Stark shift of propionyl chloride at 3 kV/cm

Treat propionyl chloride (SMILES CCC(=O)Cl), with the dihedral O–C–C–C near 0°, as a rigid rotor with principal axes a, b and c, ignoring nuclear spin and any torsion or inversion (whose tunnelling can average away a component of a real dipole). Its calculated dipole (B3LYP/def2-SVPD) is 2.05 D along the a axis and 2.16 D along the b axis. With no angular momentum about the field, a state is a function of the field's direction n = (x, y, z) in the frame (a, b, c). In GHz, with its rounded rotational constants, a coupling of 0.5034 per D·kV/cm and L = −i n×∇ on the unit sphere,

H = 8.77 L_x² + 2.34 L_y² + 1.89 L_z² − 3.1x − 3.26y.

Bound its lowest eigenvalue E, and how well 3 kV/cm orients the dipole. All claims are about this model, not about experiment.

Bounds, including derived ones and any figure marked "at least", are rounded outwards (lower ones down, upper ones up), and the field term's minimum is rounded down. Gaps and percentages come from the printed bounds.

The field term alone gives E ≥ −4.49863. To use the kinetic energy, take Barta's bound E ≥ min Hψ/ψ with ψ = exp(k·n). The linear part of this local energy is (4.23k_x − 3.1)x + (10.66k_y − 3.26)y, when k_z = 0, and the rest is −8.77(n×k)_x² − 2.34(n×k)_y² − 1.89(n×k)_z². Cancelling the linear part, with k ≈ (0.733, 0.306, 0), proves E ≥ −2.08. The better choice k = (0.5, 0.25, 0) has

Hψ/ψ ≈ −0.985x − 0.595y − 0.1181x² + 0.4725xy − 0.4725y² − 1.1331z².

Add 1.134(x² + y² + z² − 1), which is zero, and complete the squares:

1.016(x + 0.2326y − 0.4848)² + 0.6066(y − 0.3016)² + 0.000875z² − 1.428.

Done in exact fractions, this gives E ≥ −1.428.

From above, k = (0.63, 0.29, 0) has |⟨n⟩| = coth 2|k| − 1/(2|k|) = 0.412172, with |k| = 0.693542, and energy (0.412172/0.693542)(2.115·0.63² + 5.33·0.29² − 3.1·0.63 − 3.26·0.29). Hence E ≤ −0.9572.

For a convergent ladder, keep the spherical harmonics up to J, and within the rest replace the field term by its minimum, about −4.49863. That lowers H and leaves only shell J + 1 coupled; higher shells lie above 1.89(J + 2)(J + 3) − 4.49863. At J = 0 the coupled levels solve E = −3.1²/[3(−0.269 − E)] − 3.26²/[3(6.161 − E)], the rest of shell 1 lies at 6.611, and the bound is the least of all these.

J | lower | Ritz (upper) | gap/|E| | time
0 | −2.2 | 0 | 228% | 5 ms
1 | −0.979 | −0.926 | 5.5% | 4 ms
2 | −0.96471 | −0.96433 | 0.039% | 5 ms
3 | −0.96466028 | −0.96465930 | 0.00010% | 5 ms
4 | −0.96466019 | −0.96466018 | 1.0×10⁻⁶% | 6 ms

So the exponentials miss E by 48% from below and 0.77% from above, and the ladder passes them at J = 1 and J = 2. Second-order perturbation theory, −(3.1²/4.23 + 3.26²/10.66)/3 = −1.090, is too low by at least 0.12. Harmonic libration about the field, with quanta 4.124 and 7.172, gives half their sum less 4.49863, or 1.1494, too high by at least 2.1. Taken alone, the dipole along a gives [−0.67926, −0.67925] and the dipole along b gives [−0.32580, −0.32579]; their sum is too low by at least 0.040.

E is concave in the field, and its slope against the relative field is −√(3.1² + 3.26²)⟨cos⟩, for the angle between dipole and field. At 2.97 and 3.03 kV/cm it is at least −0.94735 and −0.9821, against at most −0.96466 midway. So (−0.94735 + 0.96466)/0.01 ≤ √(3.1² + 3.26²)⟨cos⟩ ≤ (−0.96466 + 0.9821)/0.01, and for propionyl chloride ⟨cos⟩ lies in [0.3847, 0.3877]. The last Ritz state has ⟨n⟩ = (0.379, 0.173, 0), uncertified, for a dipole along (0.689, 0.725, 0). The next eigenvalue of this H, 4.23 above E without a field, lies in [4.397334, 4.397335] by the last row's matrices, which is 5.36199 to 5.36200 above it.

Gaps and ratios use the printed bounds unless stated. Intermediate decimals and uncertified values are each rounded from full precision, but the libration estimate uses the printed ones. The comparisons with E use the table's best bounds, which are tighter than the worked exponentials'.